A moment bootstrap for the Hubbard model with correlated hopping on the decorated honeycomb lattice at n = 1

Spin-½ electrons move on an infinite two-dimensional lattice with sites A, B, C, D and E in each cell. Each cell's bonds, with the far end's cell offset in brackets, are A–C, B–C, B–D, B–E, D–A(1,0), E–A(0,1). Coordination numbers are 3 for A and B, and 2 for C, D and E.

  H = Σ_bonds [−t T_ij + κ(X_ij + X_ji)] + Σ_sites U d_i,

with T_ij = Σ_σ (c†_iσ c_jσ + h.c.), n_i = n_i↑ + n_i↓, d_i = n_i↑ n_i↓ and X_ij = Σ_σ (c†_iσ c_jσ + h.c.) n_i,−σ. Here t = 1, κ = 0.8 and U = 8. There is n = 1 electron per site, and e is the ground-state energy per site. Which families of operators raise the lower bound on e most?

Bounds on e are rounded outwards (lower ones down, upper ones up). Gaps and percentages come from the rounded bounds.

For any operators O_a, the matrix ⟨O_a† O_b⟩ is positive semidefinite. The expectation values (moments) of a ground state averaged over the symmetries of H obey this. So the least energy of all symmetric moments that do, and that have the given density, is a lower bound, which a sum of squares certifies. Sites are named by position, so B10 is site B of cell (1,0). The equations of motion
  [c↑(A11), H] = −[c↑(D01) + c↑(E10) + c↑(C11)] + 0.8 n↓(D01) c↑(D01) + 0.8 n↓(E10) c↑(E10) + 8 n↓(A11) c↑(A11) + 0.8 n↓(C11) c↑(C11) + 0.8 [c†↓(D01) + c†↓(E10) + c†↓(C11)] c↓(A11) c↑(A11) + 0.4 n(A11) [c↑(D01) + c↑(E10) + c↑(C11)] − 0.8(S(A11)·σ [c(D01) + c(E10) + c(C11)])↑,
  [c↑(C00), H] = −[c↑(A00) + c↑(B00)] + 0.8 n↓(A00) c↑(A00) + 0.8 n↓(B00) c↑(B00) + 8 n↓(C00) c↑(C00) + 0.8 [c†↓(A00) + c†↓(B00)] c↓(C00) c↑(C00) + 0.4 n(C00) [c↑(A00) + c↑(B00)] − 0.8(S(C00)·σ [c(A00) + c(B00)])↑
suggest which O to try, with S_i the spin at i and σ the Pauli matrices.

Positive density matrices on single bonds, kept throughout, give e ≥ −0.05680. At that optimum the amplitudes g = ⟨c†_i↑ c_j↑⟩ around site A have Σg² = 3 × 0.117² ≈ 0.041, within Pauli's limit ⟨n↑⟩(1 − ⟨n↑⟩) = 0.500 × 0.500 ≈ 0.250. Operators are taken from windows: those of radius 0 to 4, counted in bonds, around the site C00 hold 1, 3, 7, 11 and 19 sites. Taking as O every c_i and c†_i in the largest window gains nothing at this precision. That optimum has Σg² = 3 × 0.117² ≈ 0.041. The site is empty, spin up, spin down or doubly occupied with probabilities 0.007, 0.493, 0.493 and 0.007, for which Cauchy–Schwarz allows 0.493(√0.007 + √0.007)² ≈ 0.014, so no state has these moments. Adding b_iσ = (2n_i,−σ − 1)c_iσ gives −0.03058. With windows of radius 0, 1, 2, 3 and 4 this bound is −0.05680, −0.03900, −0.03100, −0.03061 and −0.03058.

Upper bounds come from trial states. Uncorrelated sites, filled at random so as to minimize just the on-site terms, have energy 0. A Hartree–Fock state (local spins up to 0.50, a net spin of 0.10 per site) gives e ≤ −0.01198. Separate strips holding 17/18 of the bonds, in matrix-product states of bond dimension 120, give e ≤ −0.01438. A gap is the distance from a lower bound to −0.01438, relative to the energy 0.01438 gained over the uncorrelated sites.

Each round now tries every remaining family and keeps the best. One-site operators fill the window of radius 4, and the others that of radius 3, which has 10 bonds. Here a pair i, j is a bond; a triple i, j, k is any three connected sites; l is two bonds from i; ñ_i = n_i − 1. Adjoints and all spin components are included. The 4-site ρ is the density matrix of the sites B00 C00 D00 E00. A ground state also has ⟨[H, O]⟩ = 0, which is tried for number-conserving O of low degree whose equation needs no new moments. Trials above a size limit were skipped. Each entry is the rise of the rounded lower bound, in percent of the distance 0.01620 from −0.03058 to the upper bound, and 0 stands for anything under 0.05.
family | new moments at first | round 1 | round 2 | round 3 | round 4 | round 5 | round 6
{n_i, n_i², S_i, c†_i c_j} | 186 | 2.8 | 3.6 | 0 | 0 | 0 | 0
{c_i c_i, c_i c_j} | 60 | 0.7 | 5.4 | 0 | 0 | 0 | 0
ñ_i c_j | 115 | 4.4 | 2.3 | 0.6 | 0.2 | 0.2 | kept
S_i c_j | 142 | 59.4 | 15.6 | kept | kept | kept | kept
c†_i c_j c_j | 115 | 1.5 | 4.0 | 0.8 | 0.4 | kept | kept
S_i S_j | 28 | 14.0 | 0 | 0 | 0 | 0 | 0
c†_i c_j c_k | 660 | 12.5 | 0.2 | 0.6 | not tried | not tried | not tried
ñ_i ñ_j c_k | 327 | 0 | 0.1 | 0 | 0 | 0 | not tried
S_i c_l | 176 | 14.9 | 2.2 | 2.2 | kept | kept | kept
S_i S_l | 37 | 0 | 0.1 | 0 | 0 | 0 | 0
4-site ρ | 195 | 67.3 | kept | kept | kept | kept | kept
⟨[H, O]⟩ = 0 | 0 | no equations | no equations | no equations | no equations | 0.2 | 2.3
Once 4-site ρ is in, the gain from {c_i c_i, c_i c_j} grows from 0.7% to 5.4%. Once 4-site ρ is in, the gain from c†_i c_j c_j grows from 1.5% to 4.0%. Most of what S_i c_j offered in round 1 is also supplied by 4-site ρ. Most of what S_i S_j offered in round 1 is also supplied by 4-site ρ.

In the ladder each row adds to those above it. The last columns are some uncertified means at one optimum. Sums and limits use their unrounded values.
added | moments | largest matrix | seconds for this solve alone | lower bound | gap | d_i on C, D and E | T_ij | X_ij with i on A and B | X_ij with i on C, D and E | S_i·S_j | Σg² | its Cauchy–Schwarz limit
bonds only | 14 | 4 | <0.1 | −0.05680 | 295% | 0.007 | 0.467 | 0.233 | 0.233 | −0.740 | 0.041 | 0.014
c_i | 34 | 19 | <0.1 | −0.05680 | 295% | 0.007 | 0.467 | 0.233 | 0.233 | −0.740 | 0.041 | 0.014
b_i | 82 | 38 | <0.1 | −0.03058 | 113% | 0.005 | 0.250 | 0.118 | 0.118 | −0.737 | 0.012 | 0.013
4-site ρ | 277 | 38 | 0.6 | −0.01967 | 37% | 0.002 | 0.164 | 0.081 | 0.082 | −0.412 | 0.005 | 0.008
S_i c_j | 411 | 58 | 0.9 | −0.01714 | 19% | 0.002 | 0.143 | 0.067 | 0.074 | −0.410 | 0.004 | 0.006
S_i c_l | 673 | 80 | 2 | −0.01679 | 17% | 0.002 | 0.140 | 0.067 | 0.071 | −0.409 | 0.004 | 0.006
c†_i c_j c_j | 872 | 100 | 3 | −0.01673 | 16% | 0.002 | 0.139 | 0.067 | 0.070 | −0.409 | 0.004 | 0.006
ñ_i c_j | 1116 | 120 | 2 | −0.01669 | 16% | 0.002 | 0.139 | 0.067 | 0.070 | −0.409 | 0.004 | 0.006
⟨[H, O]⟩ = 0 | 1116 | 120 | 3 | −0.01631 | 13% | 0.002 | 0.136 | 0.066 | 0.069 | −0.410 | 0.003 | 0.005
A spin with three neighbours has Σ_j S_i·S_j ≥ −1.25. In the row 'b_i', site A holds a spin with probability 0.987, which allows −1.234, yet the sum is −2.210. The later rows respect this to 0.01 at that site.

From the bound −0.01631 after round 6, leaving out b_i costs 0.00320; c_i costs 0.00319; S_i c_j costs 0.00178; 4-site ρ costs 0.00133; ñ_i c_j costs 0.00039; ⟨[H, O]⟩ = 0 costs 0.00038; c†_i c_j c_j costs 0.00025; S_i c_l costs 0.00022.

Result: −0.01631 ≤ e ≤ −0.01438, a gap of 13%. The best mean-field energy found, −0.01198, is too high by 0.00240 to 0.00433.